The transverse-field Ising model on a polyhedron of 10 triangles and 1 quadrilateral, at Γ = 4

With Pauli matrices on 8 sites, H = C − Γ Σ Xᵢ and C = Σ J ZᵢZⱼ over 17 bonds:
J = 1 on the path 1–2–…–8, 1–4, 1–8, 2–5, 2–6, 2–8, 3–5, 4–7, 4–8, 5–7, 6–8
Bound the lowest energy E₀.

Bounds are rounded outwards (lower ones down, upper ones up), and the values g(b) are rounded down before they are summed. Errors come from the printed bounds.

C is least, −7, in 8 configurations, such as {2,4,6} down, which frustrates 1–8, 2–6, 3–5, 5–7, 7–8. So −7 − 8×4 = −39 ≤ E₀ ≤ −32, the energy with every X = 1. Give each site half of its bonds' energy, of size at most ½Σ|J|. Xᵢ anticommutes with that, so E₀ ≥ −2×√(4² + 1.5²) − 2×√(4² + 2²) − 4×√(4² + 2.5²) ≥ −36.357. That ignores frustration. Sharing out only 0.85C, and bounding the rest by C's minimum, E₀ ≥ −0.15×7 − 2×√(4² + 1.275²) − 2×√(4² + 1.7²) − 4×√(4² + 2.125²) ≥ −36.257.

No off-diagonal element is positive, so E₀ ≥ min Hψ/ψ over configurations, for any ψ > 0 (Barta). Take ψ = r^(C/2) with r = 0.898. If flipping site i raises C by 2bᵢ, then Hψ/ψ = Σ g(bᵢ) with g(b) = −b/2 − 4×0.898ᵇ, which is at least −4.836 at b = 5, −4.602 at 4, −4.397 at 3, −4.226 at 2, −4.092 at 1, −4 at 0, −3.955 at −1, −3.961 at −2, −4.024 at −3, −4.152 at −4, −4.35 at −5. The worst configuration at each value of C:
C | configurations | down spins of the worst | Hψ/ψ
−7 | 8 | {2,4,6} | g(5) + g(3) + g(2) + 4g(1) + g(0) ≥ −33.827
−5 | 36 | {1,2,4,6,7} | g(5) + g(3) + 3g(1) + 2g(0) + g(−1) ≥ −33.464
−3 | 48 | {2,4} | 2g(5) + 2g(1) + 2g(−1) + 2g(−2) ≥ −33.688
−1 | 40 | {4,6} | g(5) + g(4) + g(0) + 4g(−1) + g(−3) ≥ −33.282
1 | 50 | {1,5} | g(5) + g(3) + 3g(−1) + 2g(−2) + g(−3) ≥ −33.044
3 | 40 | {1,6} | g(4) + g(3) + 2g(−1) + g(−2) + 3g(−3) ≥ −32.942
5 | 16 | {1,3} | 2g(3) + 2g(−1) + 2g(−3) + 2g(−4) ≥ −33.056
7 | 8 | {2} | g(5) + 2g(−1) + g(−2) + 2g(−3) + g(−4) + g(−5) ≥ −33.257
9 | 4 | {6} | g(4) + g(−2) + 5g(−3) + g(−5) ≥ −33.033
11 | 4 | {1} | g(3) + 4g(−3) + 2g(−4) + g(−5) ≥ −33.147
17 | 2 | {} | 2g(−3) + 2g(−4) + 4g(−5) ≥ −33.752
So Barta's bound is E₀ ≥ −33.827.

The eigenvector certifies −32.90289 ≤ E₀ ≤ −32.90288. It has mean X ≈ 0.98, and weight ≈ 0.069 on the 8 minima of C. Optimized Barta and Rayleigh bounds, with sizes counted after symmetry, and errors from that upper end relative to the 0.90288 that it gains below −32:
  log ψ ∝ C (1 parameter): −33.814 (101%) and −32.8937 (1.0%)
  a weight per bond (6 parameters): −33.564 (73%) and −32.8947 (0.91%)
  + ZᵢZⱼ at distance 2 (12 parameters): −32.960 (6.3%) and −32.90284 (<0.01%)
  + any function of each bᵢ (21 parameters): −32.9114 (0.94%) and −32.90288 (<0.01%)
Minimizing ⟨H⟩ subject only to ⟨O†O⟩ ≥ 0 needs no enumeration. It gives −32.921 (2.0%; 40 moments) with O spanned by 1 and single Paulis, −32.921 (2.0%; 90 moments) with bond ZZ too and −32.90299 (0.012%; 531 moments, 0.6 s) with all bond strings.

The two simple lower bounds at other fields, each retuned, with wC shared out among the sites and the rest bounded by C's minimum:
Γ | w | anticommutation ≥ | r | Barta ≥ | E₀ ≤
0.25 | 0.05 | −8.83 | 0.57 | −7.98 | −7.49
1 | 0.2 | −14.32 | 0.743 | −12.17 | −10.76
3 | 0.6 | −28.95 | 0.872 | −26.25 | −25.15
10 | 1 | −81.86 | 0.954 | −80.85 | −80.39